A Delsarte–Yudin test of a cyclic code of length 28 and dimension 9 over GF(2) as a ground state of −r on S²⁷

N = 512 classical particles lie on the unit sphere in ℝ²⁸, and r is the chord between two. The energy E sums −r over all 130816 pairs, and E₀ is its minimum. The candidate is the sequences of length 28 over GF(2) that obey the linear recurrence with characteristic polynomial z⁹ + z⁷ + z² + 1, with each symbol replaced by ±1 and the whole vector normalized.

Bounds are rounded outwards (lower ones down, upper ones up). Unlike other decimals, differences from a bound (also as percentages) use its printed value, and shares of the slack are rounded so that they add up.

Words that differ in w places have the inner product 1 − (1/14)w. The code is linear, and listing it gives each word's partners as 7 at w = 4, 21 at w = 8, 35 at w = 12, 384 at w = 14, 35 at w = 16, 21 at w = 20, 7 at w = 24, 1 at w = 28.

With t = x·y = 1 − r²/2, a pair has f(t) = −(2 − 2t)^(1/2). The zonal polynomials of S²⁷ are P₁ = t, P₂ = (28t² − 1)/27, P₃ = (10t³ − t)/9, P₄ = (320t⁴ − 60t² + 1)/261, P₅ = (1088t⁵ − 320t³ + 15t)/783, … Decimals are calculated from unrounded values, and then rounded.
t | partners n | f | P₂ | P₃ | P₄ | P₅
−1 | 1 | −2 | 1 | −1 | 1 | −1
−5/7 | 7 | −1.85164 | 31/63 | −335/1029 | 42967/208887 | −0.12311
−3/7 | 21 | −1.690309 | 29/189 | −41/1029 | 1861/626661 | 5659/1462209
−1/7 | 35 | −1.511858 | −1/63 | 13/1029 | −73/208887 | −7141/4386627
0 | 384 | −1.414214 | −1/27 | 0 | 1/261 | 0
1/7 | 35 | −1.309307 | −1/63 | −13/1029 | −73/208887 | 7141/4386627
3/7 | 21 | −1.069045 | 29/189 | 41/1029 | 1861/626661 | −5659/1462209
5/7 | 7 | −0.7559289 | 31/63 | 335/1029 | 42967/208887 | 0.12311
So E/N = ½ Σ n f = −359.999. The candidate's structure factors S_k = 1 + Σ n P_k are S₁ = 0, S₂ = 0, S₃ = 0, S₄ = 192512/29841, S₅ = 0, so it's a 3-design. Any configuration's S_k are sums of squares, and for h = Σ c_k P_k,
2E/N = 512c₀ − h(1) + Σ n (f − h) + Σ_(k≥1) c_k S_k.
A bound needs h ≤ f and c₁, c₂, … ≥ 0.

In an ideal 4-design, the 511 partners would have Σt = −1, Σt² = 121/7, Σt³ = −1, Σt⁴ = 29/35. Radau quadrature puts them at −1 and the roots of 570t² + 25t − 19, that is at −1, −0.2058, 0.162, with weights 0.23, 227.03, 283.74. Let h touch f nearby. The divided differences of f at −1, −1/5, −1/5, 1/5, 1/5 are
order 0: −2, −1.549193, −1.549193, −1.264911, −1.264911
order 1: 0.5635083, 0.6454972, 0.7107057, 0.7905694
order 2: 0.1024861, 0.1630212, 0.1996593
order 3: 0.05044586, 0.09159542
order 4: 0.0342913
Newton's products expand as
t + 1 = 1 + P₁
(t + 1)(t + 1/5) = 33/140 + (6/5) P₁ + (27/28) P₂
(t + 1)(t + 1/5)² = 9/100 + (27/50) P₁ + (27/20) P₂ + (9/10) P₃
(t + 1)(t + 1/5)²(t − 1/5) = 9/7000 + (9/125) P₁ + (3753/11200) P₂ + (27/25) P₃ + (261/320) P₄
So h = −1.40775 + 0.7162014 P₁ + 0.1784185 P₂ + 0.08243588 P₃ + 0.02796884 P₄. The slack f − h = (t + 1)(t + 1/5)²(t − 1/5)² f⁽⁵⁾(ξ)/120 is nonnegative, like every derivative of f. Hence E₀/N ≥ (512c₀ − h(1))/2 ≈ (512 × (−1.40775) − (−0.4027254))/2, and
−360.183 ≤ E₀/N ≤ −359.999.

These bounds differ by 0.184, which is 55% of the 0.336 saved over random positions. Of the slack, 1.9% comes from t = −5/7, 1.2% from t = −3/7, 0.1% from t = −1/7, 3.9% from t = 0, 0.1% from t = 1/7, 5.8% from t = 3/7, 37.9% from t = 5/7 and 49.1% from S₄.

Lower degrees give −361.7 (degree 1, contacts at −0.002), −360.63 (degree 2, contacts at −1, 0.032) and −360.19 (degree 3, contacts at −0.214, 0.158).